The best order of 5 unequal ions in a linear harmonic trap

5 classical particles move on the x axis: 1 of kind A (charge q = 2, trap energy 0.5x²), 1 of kind B (charge q = 3, trap energy 0.5x²), 1 of kind C (charge q = 4, trap energy 0.5x²) and 2 of kind D (charge q = 6, trap energy 0.5x²). A pair at distance r adds qq′/r. Find the order in the ground state, and enclose its energy E₀.

Bounds, including the cost of other orders, are rounded outwards (lower ones down, upper ones up), and the closest rival's energy down and its slack up. Percentages come from the printed bounds.

Clusters first. Write each trap energy as kx²/2. The k total 5, so Lagrange's identity bounds the trap energy below by Σ_pairs kk′r²/10, and each pair can be minimized alone.
pair | number | energy | best r | minimum
AB | 1 | (1/10)r² + 6/r | 3.107 | 2.8965
AC | 1 | (1/10)r² + 8/r | 3.42 | 3.5088
AD | 2 | (1/10)r² + 12/r | 3.915 | 4.5979
BC | 1 | (1/10)r² + 12/r | 3.915 | 4.5979
BD | 2 | (1/10)r² + 18/r | 4.481 | 6.0249
CD | 2 | (1/10)r² + 24/r | 4.932 | 7.2986
DD | 1 | (1/10)r² + 36/r | 5.646 | 9.5639
So E₀ ≥ 56.40. The sum of a triple's three such pair energies has the minimum (certified as below) BAC 11.722 (×1), BAD 14.200 (×2), CAD 16.013 (×2), DAD 19.260 (×1), CBD 19.185 (×2), DBD 22.773 (×1), DCD 26.032 (×1). Each pair lies in 3 triples, and dividing the total by 3 gives E₀ ≥ 59.52. The 5 clusters of 4, divided by 3, give 63.02.

In a fixed order each pair energy is convex in x′ − x, so it lies above its tangent at trial positions, a constant force qq′/r². The particles then decouple. With G the net force on one from the others, minimizing kx²/2 − Gx gives E ≥ E_trial − Σ (kx − G)²/(2k) for that whole order. Take DBACD at −4.3, −1.6, −0.1, 1.6, 4.5. For each later particle, a row gives the distance, the pair energy and the force on that particle.
D₁ | 2.7, 6.6667, 2.469 | 4.2, 2.8571, 0.68 | 5.9, 4.0678, 0.689 | 8.8, 4.0909, 0.465
B₂ | 1.5, 4, 2.667 | 3.2, 3.75, 1.172 | 6.1, 2.9508, 0.484
A₃ | 1.7, 4.7059, 2.768 | 4.6, 2.6087, 0.567
C₄ | 2.9, 8.2759, 2.854
particle | G | kx | slack
D₁ | −4.303 | −4.3 | 4.5×10⁻⁶
B₂ | −1.854 | −1.6 | 0.032
A₃ | 0.012 | −0.1 | 0.0063
C₄ | 1.775 | 1.6 | 0.015
D₅ | 4.37 | 4.5 | 0.0085
The rows' pair energies sum to 17.6825 + 10.7008 + 7.3146 + 8.2759, and the trap adds 21.9350. The minimum for DBACD is therefore in [65.846, 65.909].

trial for DBACD | lower | upper | gap/E₀
equal spacing 2.2 from −4.4, matched to the equilibrium | 49 | 69 | 30%
equilibrium rounded to 0.1 | 65.846 | 65.909 | 0.096%
equilibrium rounded to 0.01 | 65.90013 | 65.90055 | 0.00064%
equilibrium rounded to 0.001 | 65.900417 | 65.900435 | 2.7×10⁻⁵%
Measured from the final upper bound, the cluster bounds leave 14%, 9.7% and 4.4%.

The closest rival, DABCD, taken at −4.2, −1.7, −0.2, 1.7, 4.5, has the unbalanced forces −0.01, −0.051, −0.147, −0.056, 0.164, so it can't go below its energy less its slack, 66.366 − 0.028 = 66.338. Certifying all 30 orders (up to reflection) at their equilibria, in interval arithmetic, took 0.04 s. The table has the lowest 14 and the highest two.
rank | order | spacings | E, at least
1 | DBACD | 2.68, 1.54, 1.71, 2.86 | 65.900432
2 | DABCD | 2.49, 1.50, 1.92, 2.85 | 66.359
3 | DACBD | 2.50, 1.65, 1.90, 2.68 | 66.638
4 | CDABD | 2.63, 2.01, 1.55, 2.68 | 68.57
5 | CBADD | 2.20, 1.54, 1.99, 3.16 | 68.99
6 | CDBAD | 2.62, 2.23, 1.50, 2.49 | 69.09
7 | CABDD | 2.02, 1.46, 2.21, 3.15 | 69.64
8 | BDACD | 2.29, 2.03, 1.73, 2.85 | 70.03
9 | CBDAD | 2.18, 2.16, 1.91, 2.51 | 70.14
10 | CADBD | 2.03, 1.87, 2.19, 2.68 | 70.24
11 | BCADD | 2.04, 1.72, 2.00, 3.15 | 70.50
12 | BDCAD | 2.27, 2.42, 1.64, 2.49 | 70.97
13 | BCDAD | 2.01, 2.37, 1.91, 2.51 | 71.79
14 | BACDD | 1.72, 1.58, 2.40, 3.13 | 71.86
29 | ADDCB | 1.83, 2.71, 2.34, 1.99 | 78.13
30 | ACDDB | 1.61, 2.31, 2.73, 2.23 | 78.36
The first equilibrium's energy is at most 65.900433. So 65.900432 ≤ E₀ ≤ 65.900433, and the ground state is DBACD. Any inequivalent order costs at least 0.45 more, about 0.68% of E₀.